Bosons at fillings 2/3, 3/2 and 6 of the lowest Landau level, between two metal gates and a contact force

Spinless bosons on the infinite plane are confined to the lowest Landau level, with ν particles per flux quantum. Lengths are in magnetic lengths. Metal planes lie at distance 1 on both sides. The pair potential is v(r) = 5 Σⱼ (−1)ʲ/√(r² + 4j²), summed over all integers j, with transform v̂(k) = 5 × 2π tanh(k)/k. A contact force adds the pseudopotential V₀ = 1. We bound ε, the least interaction energy per particle less the uniform mean field, in this projected model.

Bounds are rounded outwards: lower ones and their terms down, and upper ones (the trial states' energies) up. Gaps and percentages come from the printed numbers.

The guiding centres Rⱼ have a structure factor s = ⟨|Σⱼ exp(ik·Rⱼ)|²⟩/N ≥ 0, averaged over angles and without the mean density's peak. Write x = k² and [f] = ∫s f exp(−x/2) dx. A particle has on average aₘ = 2ν − 2(−1)ᵐ + [Lₘ] ≥ 0 partners of relative angular momentum m, with Laguerre's Lₘ(x). The statistics make aₘ = 0 for odd m. With U = 1 + v̂/(4π), ε = ε₀ + [U]/2, where ε₀ = −½∫U exp(−x/2) dx = −2.743, rounded down. Since s ≥ 0, any W ≤ U has [W] ≤ [U]. A certificate is a W whose moment the constraints bound from below. Interval arithmetic proves each inequality for all x > 0.

ν = 2/3.
W = 2.39L₀ + 0.08L₁ = 2.47 − 0.08x ≤ U

x | 0.5 | 1 | 2 | 4 | 6 | 10 | 15
U | 3.153 | 2.904 | 2.570 | 2.205 | 2.006 | 1.788 | 1.645
W | 2.430 | 2.390 | 2.310 | 2.150 | 1.990 | 1.670 | 1.270

So [W] = 4.62 − 4.94ν + 2.39a₀, and ε ≥ −2.743 + 0.663 = −2.080.

ν = 3/2.
W = −0.35L₁ + 0.05L₃ = −0.3 + 0.2x + 0.15x²/2 − 0.05x³/6 ≤ U

x | 0.5 | 1 | 2 | 4 | 7.4 | 10 | 15
U | 3.153 | 2.904 | 2.570 | 2.205 | 1.911 | 1.788 | 1.645
W | −0.182 | −0.033 | 0.333 | 1.167 | 1.910 | 0.867 | −8.550

So [W] = 0.6 + 0.6ν, and ε ≥ −2.743 + 0.750 = −1.993.

ν = 6. Use the same certificate.

So [W] = 0.6 + 0.6ν, and ε ≥ −2.743 + 2.100 = −0.643.

From above, a condensate with one vortex in each cell of area 2π has ε = νΣU(G²) exp(−G²/2), over nonzero reciprocal vectors. The triangular lattice's first shells, of six each, have G² = 4π/√3 times 1, 3 and 4, where U = 1.920, 1.536 and 1.464. The table sums all shells, unrounded. Laughlin's 1/p state has aₘ = 0 for m < p, so its energy is at most the largest that the constraints then allow.

State | ν = 2/3 | ν = 3/2 | ν = 6
triangular vortex lattice | 0.21 | 0.46 | 1.84
square vortex lattice | 0.24 | 0.54 | 2.14
domains of Laughlin's 1/2 and a vortex lattice | −0.28 (lattice at ν = 1) | 0.99 (lattice at ν = 7/4) | –

Optimized lower bounds follow, first from the pair constraints up to a given m, and last with one group of them left out.

Constraints | ν = 2/3 | ν = 3/2 | ν = 6 | Time
s ≥ 0 alone | −2.75 | −2.75 | −2.75 | –
m ≤ 1 | −2.08 | −2.75 | −2.75 | 0.03 s
m ≤ 3 | −2.08 | −2.00 | −0.65 | 0.04 s
m ≤ 5 | −2.07 | −1.91 | −0.55 | 0.04 s
m ≤ 7 | −2.07 | −1.91 | −0.55 | 0.05 s
m ≤ 11 | −2.07 | −1.90 | −0.53 | 0.06 s
m ≤ 15 | −2.07 | −1.89 | −0.52 | 0.08 s
m ≤ 19 | −2.07 | −1.89 | −0.52 | 0.1 s
m ≤ 19 without the statistics' zeros | −2.08 | −2.75 | −2.75 | –
m ≤ 19 without aₘ ≥ 0 | −2.24 | −1.98 | −0.60 | –

With gaps relative to |ε₀|:
At ν = 2/3, −2.07 ≤ ε ≤ −0.28 (65%).
At ν = 3/2, −1.89 ≤ ε ≤ 0.46 (86%).
At ν = 6, −0.52 ≤ ε ≤ 1.84 (86%).

The first amplitudes at the relaxations' optima are uncertified, and 0 means under 0.0005.

m | 0 | 2 | 4 | 6
pseudopotential Vₘ | 3.00 | 0.101 | 0.0173 | 0.00428
ν = 2/3: aₘ with pair constraints | 0 | 4.84 | 1.55 | 0
ν = 3/2: aₘ with pair constraints | 1.87 | 10.47 | 0 | 8.32
in the best trial state | 3.48 | 9.20 | 0 | 12.86
ν = 6: aₘ with pair constraints | 12.30 | 38.12 | 0 | 46.07
in the best trial state | 13.92 | 36.79 | 0 | 51.43